Grand potential of free fermions on the ruby lattice with two types of bond at T = 1/2

The infinite ruby lattice has sites A to F in each cell (r₁,r₂). With a bare letter meaning cell 0, the bonds of type 1 are the translates of A–B, A–C, A–D(−1,0), A–E(0,−1), B–C, B–D, B–F(0,−1), C–E and C–F(−1,0); those of type 2 are the translates of D–E, D–F and E–F. Spinless fermions hop with the one-particle matrix h, whose elements are −1 on type 1 and −2 on type 2, with site energies −1 on A, B, C and 1 on D, E, F measured from the chemical potential. With Boltzmann's constant 1, bound W = −T ln 2 − Ω, where Ω is the grand potential per site.

Bounds are rounded outwards (lower ones down, upper ones up), and the gaps between them come from the printed numbers. The factor by which the site weights grow is rounded up to a multiple of 1/2.

Over h's eigenvalues ε, Ω = ⟨ε⟩/2 − T⟨ln 2cosh(ε/2T)⟩. So W is the mean of g(x) = (1/2) ln cosh(√x) over the spectrum of x = h². As a sum of T ln(1 + x/ν²) over Matsubara frequencies ν, g has derivatives of alternating sign. The absolute entries of h map the site weights (2, 2, 2, 3, 3, 3) to (12, 12, 12, 19, 19, 19), at most 13/2 times as much, so x ≤ 169/4.

Summing the squares in a row of hᵏ gives the diagonal of h²ᵏ.
At A, B and C, h²: 5×1² = 5; h⁴: 5² + 4×3² + 2×2² + 4×1² = 73; h⁶: 2×16² + 2×15² + 11² + 7×4² + 4×3² + 3×2² + 6×1² = 1249.
At D, E and F, h²: 2×2² + 3×1² = 11; h⁴: 11² + 2×3² + 2×2² + 4×1² = 151; h⁶: 2×27² + 2×16² + 11² + 7×4² + 4×3² + 5×2² + 4×1² = 2263.

For k = 0, 1, …, the moments mₖ = ⟨xᵏ⟩ begin 1, 8, 112, 1756, 29904, 545548, 10537304, 213130828. The means of (169/4 − x)xᵏ begin 137/4, 226, 2976, 44287, 717896, 12512099.

A Gauss, Radau or Lobatto rule replaces the spectrum by a few weighted nodes with the same moments up to order K, fixing none, one or both ends of x's range as nodes. The others are the roots of a polynomial that is orthogonal under the weight which vanishes at those ends. The rule integrates a Hermite interpolant of g, whose remainder has one sign, so rules with a node at 0 give lower bounds and the others upper bounds.
K = 1: Lobatto gives (137/169) g(0) + (32/169) g(169/4), so W ≥ 0.549.
   Gauss gives g(8), so W ≤ 1.070.
K = 2: Radau gives (3/7) g(0) + (4/7) g(14), so W ≥ 0.871.
   Radau gives 0.9607 g(904/137) + 0.03931 g(169/4) ≈ 0.904 + 0.114, so W ≤ 1.018.
K = 3: Lobatto gives 0.40443 g(0) + 0.59015 g(1488/113) + 0.0054161 g(169/4) ≈ 0 + 0.866 + 0.016, so W ≥ 0.882.
   Gauss, from the roots of 12x² − 215x + 376, gives 0.5685 g(1.964) + 0.4315 g(15.95) ≈ 0.2181 + 0.7122, so W ≤ 0.931.
K = 4: Radau, from the roots of 94x² − 2660x + 16607, gives 0.3526 g(0) + 0.44336 g(9.2990) + 0.20407 g(18.999) ≈ 0 + 0.5228 + 0.3740, so W ≥ 0.896.
   Radau, from the roots of 203408x² − 3377015x + 4609144, gives 0.52546 g(1.5005) + 0.4729 g(15.10) + 0.001665 g(169/4) ≈ 0.1615 + 0.7550 + 0.0048, so W ≤ 0.922.
K = 5: Lobatto, from the roots of x² − 26.423x + 151.98, gives 0.3441 g(0) + 0.3988 g(8.461) + 0.2567 g(17.96) + 0.0003599 g(169/4) ≈ 0 + 0.4424 + 0.4550 + 0.0010, so W ≥ 0.8984.
   Gauss, from the roots of 5855x³ − 194368x² + 1548325x − 898764, gives 0.42622 g(0.62924) + 0.461854 g(11.6783) + 0.11193 g(20.889) ≈ 0.06101 + 0.62934 + 0.21700, so W ≤ 0.9074.

Gaps are relative to the last row's midpoint, W ≈ 0.903, and some odd K are skipped.
K | W ≥ | W ≤ | gap/W
6 | 0.9017 | 0.9063 | 0.51%
7 | 0.9021 | 0.9042 | 0.23%
8 | 0.90296 | 0.90393 | 0.11%
10 | 0.90325 | 0.90349 | 0.027%
12 | 0.903336 | 0.903391 | 0.0061%
14 | 0.903351 | 0.903366 | 0.0017%
16 | 0.9033559 | 0.9033596 | 0.00041%
18 | 0.90335689 | 0.90335784 | 0.00011%
19 | 0.90335697 | 0.90335746 | 5.4×10⁻⁵%
These rules and 20 exact moments took 0.4 s. The high-temperature series begins 2 − 14/3 + 878/45 − 1513/15 ≈ −84.02, with growing terms. Over a range of T, K = 8 gives:
T | W ≥ | W ≤
2 | 0.441608 | 0.441609
1 | 0.695760 | 0.695772
1/2 | 0.90296 | 0.90393
1/4 | 1.0240 | 1.0331
1/8 | 1.086 | 1.111

Now reverse the hopping's sign on the A–C bonds.
At A and C, h²: 5×1² = 5; h⁴: 5² + 3² + 2×2² + 7×1² = 49; h⁶: 16² + 12² + 9² + 7² + 5² + 4² + 3×3² + 7×2² + 7×1² = 633.
At B, h²: 5×1² = 5; h⁴: 5² + 2×3² + 2×2² + 6×1² = 57; h⁶: 2×16² + 2×9² + 7² + 3×4² + 2×3² + 7×2² + 8×1² = 825.
At D and F, h²: 2×2² + 3×1² = 11; h⁴: 11² + 3² + 2×2² + 5×1² = 143; h⁶: 27² + 25² + 16² + 12² + 11² + 2×4² + 3×3² + 9×2² + 5×1² = 1975.
At E, h²: 2×2² + 3×1² = 11; h⁴: 11² + 2×3² + 2×2² + 4×1² = 151; h⁶: 2×27² + 2×16² + 11² + 4² + 2×3² + 9×2² + 6×1² = 2167.
The moments become 1, 8, 296/3, 1368, 60416/3, 926924/3, …, first differing at m₂. With the same K for both models, it takes K = 4 to prove that this lowers Ω, by W ≥ 0.947 against the old bound, W ≤ 0.922.